Two-dimensional He⁺ in a harmonic wire, odd in x and z: finding a lower bound with a short, complete proof

An electron moves in the xz plane at distance r from a charge 2 fixed at the origin, and at distance ρ from the z axis. A harmonic trap centred on the origin has frequency 0 along z and 5 across. E is the lowest level that is odd in x and z. In atomic units
  H = −∇²/2 + V, with V = 25ρ²/2 − 2/r.
A large variational calculation gives E ≈ 6.38333 (computed), and the continuum for this symmetry starts at 7.5. The task is to prove a lower bound without a basis set, and to find an upper bound.

The configurations are 0 ≤ ρ ≤ r. The lowest state is unique and has no nodes beyond those that its symmetry forces, so it is χ times a function of r and ρ², where χ = xz. As ∇²χ = 0, ∇²(χf) = χΔf, where Δf = ∇²f + 2∇χ·∇f/χ. Then, off the axis,
  |∇r|² = 1, |∇ρ|² = 1, ∇r·∇ρ = ρ/r, Δr = 5/r, Δρ = 2/ρ.

The local energy of φ = χ exp(−S) is
  W = Hφ/φ = V + ΔS/2 − |∇S|²/2.
For any state ψ of this form, integration by parts gives ⟨ψ|H − W|ψ⟩ = ∫|∇ψ − ψ∇φ/φ|²/2 ≥ 0, so E ≥ inf W (Barta's inequality). Here S must be finite inside the region. It may have cusps, but no kink across a line, which would add a delta function to W. To be checked by hand, the proof must be short, so allow at most 25 terms in the numerator of W minus a constant, as one fraction in r and ρ. Limits are for ε → 0⁺. Proved bounds are rounded outwards.

A beam search adds simple terms to S one at a time, within that limit, with constants sized from the variational calculation. At each step it keeps up to three forms of S, judged by their gap to the computed E and the length of the numerator, and in all it tries about 110. The steps below retrace the winning form, and show in hindsight that all but the last fall short of the final bound. Each new term is compared with others that are picked afterwards, from those that do clearly worse, or from the best few of those that are too long for the search.

Start with S = αr, for which
  W = (5α − 4)/(2r) − α²/2 + 25ρ²/2.
A search over simple configurations finds one that bounds inf W from above.
  At r = 1/ε, ρ = 0 (far away, along the axis), W tends to W₁ = −α²/2.
So inf W ≤ W₁ = −α²/2. Whatever the coefficients, that is at most 0.

Some candidates for a term βf, with all the coefficients optimized (computed):
  f | terms in the numerator | best β | inf W
  ln(0.5 + ρ²) | 7 | 1.3 | 4.9
  r²ρ²/(1 + r²) | 21 | 2.2 | 4.3
  ρ⁴/r² | 8 | no gain (meaning under about 1% of what is left to gain)
  ρ⁴/(3 + r)⁴ | 34 | no gain
  ρ² | 4 | 2.0 | 5.5
Another candidate within the limit, rρ²/(0.5 + r), does better at this step. But the winning form has f = ρ², for which Δf = 6, so that S = αr + βρ² and
  W = (5α − 4)/(2r) + 3β − α²/2 − 2αβρ²/r + (25 − 4β²)ρ²/2.
A search over simple configurations finds a few that bound inf W from above.
  At r = 0.5, ρ = 0.5 (perpendicular to the axis), W is W₁ = −α²/2 − αβ − β²/2 + 5α + 3β − 7/8.
  At r = 1/ε, ρ = 0 (far away, along the axis), W tends to W₂ = 3β − α²/2.
  At r = 1, ρ = 1 (perpendicular to the axis), W is W₃ = −α²/2 − 2αβ − 2β² + 5α/2 + 3β + 21/2.
So inf W ≤ 2W₁/5 + 2W₂/5 + W₃/5 = −α²/2 − 4αβ/5 − 3β²/5 + 5α/2 + 3β + 7/4 = 323/56 − (10α + 8β − 25)²/200 − (14β − 25)²/700. Whatever the coefficients, that is at most 5.77.

Some candidates for a term γf, with all the coefficients optimized (computed):
  f | terms in the numerator | best γ | inf W
  r/(0.2 + ρ²) | 17 | no gain
  ρ⁴/r² | 10 | −0.24 | 5.91
  ρ⁴/(0.5 + r)² | 28 | −0.68 | 5.82
  ρ²/r | 8 | −0.26 | 6.04
  ρ⁴/(r³(1 + r)) | 28 | −0.37 | 5.98
Another candidate within the limit, ln(1 + r² − ρ²), does better at this step. But the winning form has f = ρ²/r, for which Δf = 6/r − 7ρ²/r³, so that S = αr + βρ² + γρ²/r and
  W = (5α + 6γ − 4)/(2r) − 7γρ²/(2r³) + 3β + 25ρ²/2 − (α − γρ²/r²)²/2 − (2γρ/r + 2βρ)²/2 − ρ(2γρ/r + 2βρ)(α − γρ²/r²)/r.
A search over simple configurations finds a few that bound inf W from above.
  At r = ε, ρ = 0 (at the origin, along the axis), εW tends to C₁ = 5α/2 + 3γ − 2, which must not be negative.
  At r = 1/ε, ρ = 0 (far away, along the axis), W tends to W₁ = 3β − α²/2.
  At r = 1, ρ = 1 (perpendicular to the axis), W is W₂ = −α²/2 − 2αβ − αγ − 2β² − 2βγ − γ²/2 + 5α/2 + 3β − γ/2 + 21/2.
So inf W ≤ 7W₁/10 + 3W₂/10 + 11C₁/20 = −α²/2 − 3αβ/5 − 3αγ/10 − 3β²/5 − 3βγ/5 − 3γ²/20 + 17α/8 + 3β + 3γ/2 + 41/20 = 13617/2240 − (40α + 24β + 12γ − 85)²/3200 − 3(56β + 28γ − 115)²/22400. Whatever the coefficients, that is at most 6.08.

Some candidates for a term δf, with all the coefficients optimized (computed):
  f | terms in the numerator | best δ | inf W
  ρ⁴/r³ | 12 | −0.11 | 6.21
  r²/(0.5 + r) | 20 | no gain
  ρ⁴/r² | 12 | −0.085 | 6.24
  ρ⁴/(r³(3 + r)) | 29 | −0.41 | 6.19
  rρ²/(1 + r) | 20 | 1.2 | 6.10
  ln(5 + r²) | 20 | no gain
The winning form has f = ρ⁴/r², for which Δf = 20ρ²/r² − 20ρ⁴/r⁴, so that S = αr + βρ² + γρ²/r + δρ⁴/r².
The optimum has α ≈ 1.23, β ≈ 2.34, γ ≈ −0.357 and δ ≈ −0.0849. To leave room to round the coefficients, aim for E ≥ 6.23. No short proof of that is found, so settle for E ≥ 6.2. The best bound proved along the way is E ≥ 6.23, with S = 37r/30 + 7ρ²/3 − 7ρ²/(20r) − ρ⁴/(12r²), but its proof is not short enough to check by hand.

Round the coefficients to fractions one at a time, optimizing the rest again. Repeat with larger denominators, and keep the shortest proof found. With S = 5r/4 + 47ρ²/20 − 11ρ²/(30r) − ρ⁴/(10r²),
  ∂S/∂r = 5/4 + 11ρ²/(30r²) + ρ⁴/(5r³)
  ∂S/∂ρ = −11ρ/(15r) − 2ρ³/(5r²) + 47ρ/10
  ΔS = 81/(20r) + 77ρ²/(30r³) + 141/10 − 2ρ²/r² + 2ρ⁴/r⁴
Multiply W − 6.2 by D = 7200r⁶, which is positive, one part at a time:
  D(V − 6.2) = −14400r⁵ − 44640r⁶ + 90000r⁶ρ²
  DΔS/2 = 14580r⁵ + 9240r³ρ² + 50760r⁶ − 7200r⁴ρ² + 7200r²ρ⁴
  D|∇S|²/2 = (75r³ + 22rρ² + 12ρ⁴)² + 4ρ²(75r³ + 22rρ² + 12ρ⁴)(−22r + 141r² − 12ρ²) + 4r²ρ²(−22r + 141r² − 12ρ²)²
    = 5625r⁶ − 1364r⁴ρ² − 1452r²ρ⁴ + 17484r⁵ρ² + 12720r³ρ⁴ − 1584rρ⁶ + 79524r⁶ρ² − 13536r⁴ρ⁴ + 7344r²ρ⁶ − 432ρ⁸
  N = D(W − 6.2) = 180r⁵ + 9240r³ρ² + 495r⁶ − 5836r⁴ρ² + 8652r²ρ⁴ − 17484r⁵ρ² − 12720r³ρ⁴ + 1584rρ⁶ + 10476r⁶ρ² + 13536r⁴ρ⁴ − 7344r²ρ⁶ + 432ρ⁸
W is lowest near r = 1.1, ρ = 0.53, so try simple squares, including some that are small there, along with factors that can't be negative in any configuration, and choose among them by linear programming:
  N = 11r²ρ²(17r + 16ρ²)(7 − 6r)² + 10470r⁴ρ²(1 − r)² + 432r²(4ρ² − r)²(r² − ρ²) + 6ρ²(2ρ² − r²)²(65r + 18ρ²) + r³(5ρ² − 3r)²(6 + 7r) + 126r⁵ + 77r³ρ² + 14r⁴ρ² + 28r²ρ⁴ + 18r³ρ⁴ + 24rρ⁶ + 6r⁶ρ² + 5r⁴ρ⁴
In the final forms, every term is a product of squares and of factors that are nonnegative in the allowed ranges, so W ≥ 6.2 everywhere, and E ≥ 6.2.

For an upper bound, try ψ = χP exp(−S), with S = αr and P a polynomial. With the parameters optimized (computed), a constant polynomial gives 8.664. Add up to three more terms, one at a time, for as long as each closes at least 5% of the gap to the computed E and leaves the working short.
For the first of them, eight candidates are tried. The best, and a few of those that do clearly worse, would give:
  ρ⁴: 8.350
  ρ²: 7.866
  r² − ρ²: 7.369
Keep r² − ρ².
The other seven are tried for the next term, and are listed in the same way:
  r⁴: 7.168
  r²: 7.369
  r: 7.312
Keep r⁴.
The other six are tried for the next term, and are listed in the same way:
  ρ²: 7.135
  r²: 7.135
  r³: 7.162
  ρ⁴: 7.100
Keep ρ⁴.

Take S = 4r and P = 6 + 32(r² − ρ²) − 4r⁴ + 3ρ⁴. By the variational principle E ≤ ⟨WP² + |∇P|²/2⟩/⟨P²⟩, where ⟨X⟩ is the mean of X with weight |χ|² exp(−2S). Here
  W = V + ΔS/2 − |∇S|²/2 = 8/r − 8 + 25ρ²/2
  P² = 36 + 384r² − 384ρ² + 976r⁴ − 2048r²ρ² + 1060ρ⁴ − 256r⁶ + 256r⁴ρ² + 192r²ρ⁴ − 192ρ⁶ + 16r⁸ − 24r⁴ρ⁴ + 9ρ⁸
  |∇P|²/2 = 2048r² − 2048ρ² − 1024r⁴ + 1024r²ρ² + 128r⁶ − 192r²ρ⁴ + 72ρ⁶
Averaged over directions with weight |χ|², ρ² → r²/2, ρ⁴ → 5r⁴/16, ρ⁶ → 7r⁶/32, ρ⁸ → 21r⁸/128 and ρ¹⁰ → 33r¹⁰/256. The radial integral has the weight r⁵, with r from 0 to ∞. Every integrand is then a polynomial times an exponential, and ∫rⁿ exp(−kr) = n!/kⁿ⁺¹.
With the exact means, ⟨P²⟩ ≈ 262.39 and ⟨WP² + |∇P|²/2⟩ ≈ 1866.0, which proves E ≤ 7.112.

Together, 6.2 ≤ E ≤ 7.112, a window of 0.912. The continuum for this symmetry starts at 7.5, so the state is bound.